Two-electron density-matrix bounds for dinitrogen tetroxide (N₂O₄) with N1–O1 at 2.4 Å, (8e, 8o)

The model geometry is planar D2h, with these bond lengths in Å: N1–O1, N1–O2, N2–O3, N2–O4 1.18; N1–N2 1.71. Angle: O1–N1–N2 112°. From there N1–O1 is set to 2.4 Å, the pieces moving rigidly. H is the Coulomb Hamiltonian of 8 electrons in the 8 natural orbitals of a ¹A′ CASSCF/6-31G solution, with 19 inner orbitals (17 a′, 2 a″) kept full. This finite model is defined by its integrals in double precision, and its lower bounds say nothing about the continuum.

Orbitals (Cs labels; main atomic weights):
1 (a′): σ(N2–O4); O4 2p 55%, N2 2p 26%
2 (a″): mixed π; O4 2p 66%, N2 2p 20%
3 (a′): mixed; O1 2p 51%, N2 2p 11%, O2 2p 11%
4 (a″): mixed π; O1 2p 51%, N1 2p 30%
5 (a″): π*(N1–O1, N1–O2); O1 2p 49%, N1 2p 32%
6 (a′): σ*(N1–O1); O1 2p 48%, N2 2p 12%, O3 2p 10%
7 (a″): π*(N2–O3, N2–O4); N2 2p 45%, O4 2p 31%
8 (a′): σ*(N2–O4); O4 2p 34%, N2 2p 25%, N2 2s 20%

The determinant Φ with occupations |22220000⟩ lies at −407.3448 hartree. E is H's lowest singlet eigenvalue, in millihartree (mEh) from there, and −E will be called the correlation energy. How closely does each positivity condition bound E, and what does it forbid?

Energy bounds are rounded outwards (lower ones down, upper ones up). The gaps and percentages that follow come from the printed numbers, and are rounded down where marked ≥.

⟨H⟩ is linear in the one- and two-electron density matrices (the moments), so its minimum under conditions that every state obeys is a lower bound, here certified in interval arithmetic. The minimizing moments are called the optimum. With annihilators a, occupations n = a†a and their total N, ⟨B†B⟩ ≥ 0 for any linear combination B of monomials aa (D), a†a† (Q) or a†a (G). For aaa (T1) or a†aa (T2), the three-electron terms cancel in ⟨B†B + BB†⟩ ≥ 0. The moments are spin-invariant, and obey the sum rules ⟨X(N − 8)⟩ = ⟨XS_z⟩ = 0 for X = 1 or a†a. So the 8 electrons form 10 singlet and 18 triplet pairs, as do the 8 holes. The 580 distinct moments fill blocks of these sizes.
operators | A′ | A″
D, Q, spin 0 | 20 | 16
D, Q, spin 1 | 12 | 16
G, spin 0 | 32 | 32
G, spin 1 | 32 | 32
T1, spin 1/2 | 84 | 84
T1, spin 3/2 | 28 | 28
T2, spin 1/2 | 256 | 256
T2, spin 3/2 | 112 | 112

H couples Φ by V = 252 mEh to a function with occupations |22202000⟩ that lies Δ = 52 above it, so those two alone reach about Δ/2 − √(V² + Δ²/4) = −227. Full CI (900 ¹A′ functions) gives a state Ψ with the leading weights |22220000⟩ 0.264, |22202000⟩ 0.208, |22111100⟩ 0.202, |22020200⟩ 0.147, |22002200⟩ 0.125, |20220020⟩ 0.0089 and occupations 1.975, 1.918, 1.212, 1.082, 0.919, 0.788, 0.082, 0.025. With such a weight, Φ may lie well above the Hartree–Fock determinant, which would make relative gaps look smaller. Ψ proves E ≤ −506.725 and is numerically exact, so a lower bound's gap to that is its own slack. Among cheaper upper bounds, CISD (81 functions) gives −377, CISDT (289 functions) gives −382 and CISDTQ (611 functions) gives −492.2.

In the ladder, Pauli caps each spin orbital at one electron. An eigenvalue is the least value of a condition's mean square over B with coefficients of norm 1, and the last column has those below −10⁻⁵ of the next two conditions, at each optimum.
conditions | E ≥ | gap | gap over −E | seconds | eigenvalues
D | −6472 | 5965.275 | 1177% | 0.08 | Q −3.0, G −12
D+Pauli | −5307 | 4800.275 | 947% | 0.09 | Q −1.0, G −6.0
DQ | −2303 | 1796.275 | 354% | 0.09 | G −3.0, T1 −0.50
DG | −517.92 | 11.195 | 2.2% | 0.2 | Q −0.075, T1 −0.078
DQG | −515.25 | 8.525 | 1.7% | 0.2 | T1 −0.067, T2 −0.11
DQG+T1 | −509.44 | 2.715 | 0.54% | 0.5 | T2 −0.0046
DQG+T2 | −507.261 | 0.536 | 0.11% | 3.3 | T1 −0.00005
DQG+T1+T2 | −507.259 | 0.534 | 0.11% | 3.5 | –

D alone lets orbital 1 [σ(N2–O4)] hold 3.95 electrons, and Pauli closes 20% of the D gap.

The D+Pauli optimum violates Q, for example on orbital 1 [σ(N2–O4)]. For B = a†₁↑a†₁↓, B†B = (1−n₁↑)(1−n₁↓) = 1 − n₁↑ − n₁↓ + n₁↑n₁↓ has the mean 0.006 in Ψ, but −0.979 in that optimum. In all, Q closes 63% of the D+Pauli gap. Imposing this inequality alone gives E ≥ −4615, or 23% of the gain from Q.

The DQ optimum violates G, for example on orbitals 4 [mixed π] and 8 [σ*(N2–O4)]. For B = a†₄↑a₈↓, B†B = (1−n₄↑)n₈↓ = n₈↓ − n₄↑n₈↓ has the mean 0.006 in Ψ, but −1.451 in that optimum. In all, G closes 99.5% of the DQ gap. Imposing this inequality alone gains next to nothing. All of G on these 2 orbitals gains next to nothing.

The DG optimum violates Q, for example on orbitals 1 [σ(N2–O4)], 3 [mixed] and 6 [σ*(N1–O1)]. Take B₁ = a†₃↑a†₆↓ and B₂ = a†₁↑a†₁↓.
rounded mean of | Ψ | DG
B₁†B₁ = (1−n₃↑)(1−n₆↓) = 1 − n₃↑ − n₆↓ + n₃↑n₆↓ | 0.036 | 0.008
B₂†B₂ = (1−n₁↑)(1−n₁↓) = 1 − n₁↑ − n₁↓ + n₁↑n₁↓ | 0.006 | 0.008
B₁†B₂ = a₆↓a₃↑a†₁↑a†₁↓ = a†₁↑a†₁↓a₆↓a₃↑ | 0.000 | −0.028
In the last column the cross term's size exceeds the Cauchy–Schwarz limit √(0.008×0.008) = 0.008. For B = B₁ + B₂, ⟨B†B⟩ = 0.008 + 0.008 − 2×0.028 = −0.040, against 0.042 in Ψ. In all, Q closes 24% of the DG gap. Imposing this 2×2 block alone gives E ≥ −517.88, or 1.5% of the gain from Q. All of Q on these 3 orbitals gives E ≥ −517.46, or 17% of that gain.

The DQG optimum violates T1, for example on orbitals 3 [mixed], 4 [mixed π], 5 [π*(N1–O1, N1–O2)] and 6 [σ*(N1–O1)]. Take B₁ = a₆↓a₆↑a₄↑ and B₂ = a₆↑a₅↓a₃↑ (braces are anticommutators).
rounded mean of | Ψ | DQG
{B₁†, B₁} = n₄↑n₆↑n₆↓ + (1−n₄↑)(1−n₆↑)(1−n₆↓) = 1 − n₄↑ − n₆↑ − n₆↓ + n₄↑n₆↑ + n₄↑n₆↓ + n₆↑n₆↓ | 0.375 | 0.476
{B₂†, B₂} = n₃↑n₅↓n₆↑ + (1−n₃↑)(1−n₅↓)(1−n₆↑) | 0.143 | 0.007
{B₁†, B₂} = −[n₆↑ + (1−n₆↑)]a†₄↑a†₆↓a₅↓a₃↑ = −a†₄↑a†₆↓a₅↓a₃↑ | 0.230 | 0.162
In the last column the cross term's size exceeds the Cauchy–Schwarz limit √(0.476×0.007) = 0.058. For B = B₁ − 2B₂, ⟨B†B + BB†⟩ = 0.476 + 4×0.007 − 4×0.162 = −0.144, against 0.027 in Ψ. In all, T1 closes 68% of the DQG gap. Imposing this 2×2 block alone gives E ≥ −514.89, or 6.2% of the gain from T1. All of T1 on these 4 orbitals gives E ≥ −513.83, or 24% of that gain.

The DQG optimum violates T2, for example on orbitals 3 [mixed], 4 [mixed π], 5 [π*(N1–O1, N1–O2)] and 6 [σ*(N1–O1)]. Take B₁ = a†₅↓a₆↓a₆↑ and B₂ = a†₄↑a₆↑a₃↑.
rounded mean of | Ψ | DQG
{B₁†, B₁} = (1−n₅↓)n₆↑n₆↓ + n₅↓(1−n₆↑)(1−n₆↓) = n₅↓ − n₅↓n₆↑ − n₅↓n₆↓ + n₆↑n₆↓ | 0.375 | 0.477
{B₂†, B₂} = n₃↑(1−n₄↑)n₆↑ + (1−n₃↑)n₄↑(1−n₆↑) | 0.143 | 0.008
{B₁†, B₂} = −[n₆↑ + (1−n₆↑)]a†₄↑a†₆↓a₅↓a₃↑ = −a†₄↑a†₆↓a₅↓a₃↑ | 0.230 | 0.162
In the last column the cross term's size exceeds the Cauchy–Schwarz limit √(0.477×0.008) = 0.062. For B = B₁ − 2B₂, ⟨B†B + BB†⟩ = 0.477 + 4×0.008 − 4×0.162 = −0.139, against 0.027 in Ψ. In all, T2 closes 94% of the DQG gap. Imposing this 2×2 block alone gives E ≥ −514.89, or 4.5% of the gain from T2. All of T2 on these 4 orbitals gives E ≥ −513.72, or 19% of that gain.

The DQG+T1 optimum violates T2, for example on orbitals 3 [mixed], 4 [mixed π], 5 [π*(N1–O1, N1–O2)] and 6 [σ*(N1–O1)]. Take B₁ = a†₆↓a₄↑a₃↑, B₂ = a†₃↓a₆↑a₄↑ and B₃ = a†₄↓a₅↑a₄↑.
rounded mean of | Ψ | DQG+T1
{B₁†, B₁} = n₃↑n₄↑(1−n₆↓) + (1−n₃↑)(1−n₄↑)n₆↓ = n₆↓ + n₃↑n₄↑ − n₃↑n₆↓ − n₄↑n₆↓ | 0.41017 | 0.43026
{B₂†, B₂} = (1−n₃↓)n₄↑n₆↑ + n₃↓(1−n₄↑)(1−n₆↑) | 0.37492 | 0.36745
{B₃†, B₃} = n₄↑(1−n₄↓)n₅↑ + (1−n₄↑)n₄↓(1−n₅↑) | 0.14276 | 0.13266
{B₁†, B₂} = [n₄↑ + (1−n₄↑)]a†₃↑a†₃↓a₆↓a₆↑ = a†₃↑a†₃↓a₆↓a₆↑ | −0.37708 | −0.38228
{B₁†, B₃} = [n₄↑ + (1−n₄↑)]a†₃↑a†₄↓a₆↓a₅↑ = a†₃↑a†₄↓a₆↓a₅↑ | −0.23716 | −0.23590
{B₂†, B₃} = −[n₄↑ + (1−n₄↑)]a†₄↓a†₆↑a₅↑a₃↓ = −a†₄↓a†₆↑a₅↑a₃↓ | 0.22972 | 0.21991
For B = B₁ − 2B₂ + 5B₃, the last column gives ⟨B†B + BB†⟩ = 0.43026 + 4×0.36745 + 25×0.13266 + 4×0.38228 − 10×0.23590 − 20×0.21991 = −0.01152, against 0.02117 in Ψ. In all, T2 closes 80% of the DQG+T1 gap. Imposing this 3×3 block alone gains next to nothing. All of T2 on these 4 orbitals gives E ≥ −509.40, or 1.8% of the gain from T2.

The optima's moments, here and above, are uncertified. In this selection, n with no arrow counts both spins, and S is an orbital's spin.
rounded mean of | Ψ | DQG+T1+T2 | DQG+T1 | DQG | DQ
n₁ | 1.975 | 1.975 | 1.973 | 1.972 | 1.000
n₂ | 1.918 | 1.917 | 1.914 | 1.904 | 1.000
n₃ | 1.212 | 1.214 | 1.219 | 1.256 | 1.000
n₄ | 1.082 | 1.087 | 1.094 | 1.101 | 1.000
n₅ | 0.919 | 0.914 | 0.908 | 0.894 | 1.000
n₆ | 0.788 | 0.786 | 0.780 | 0.750 | 1.000
n₇ | 0.082 | 0.082 | 0.085 | 0.095 | 1.000
n₈ | 0.025 | 0.025 | 0.026 | 0.027 | 1.000
a†₅↑a†₅↓a₄↓a₄↑ | −0.390 | −0.390 | −0.397 | −0.486 | 0.000
a†₆↑a†₆↓a₃↓a₃↑ | −0.377 | −0.377 | −0.382 | −0.472 | 0.000
a†₇↑a†₇↓a₂↓a₂↑ | −0.175 | −0.175 | −0.178 | −0.187 | 0.000
S₃·S₄ | −0.111 | −0.114 | −0.111 | −0.013 | −0.047
S₃·S₅ | −0.102 | −0.098 | −0.087 | −0.004 | −0.064

So −507.259 ≤ E ≤ −506.725. CISD provably holds at least 377/515.25 ≥ 73.1% of the correlation energy by DQG, and 377/507.259 ≥ 74.3% by DQG+T1+T2.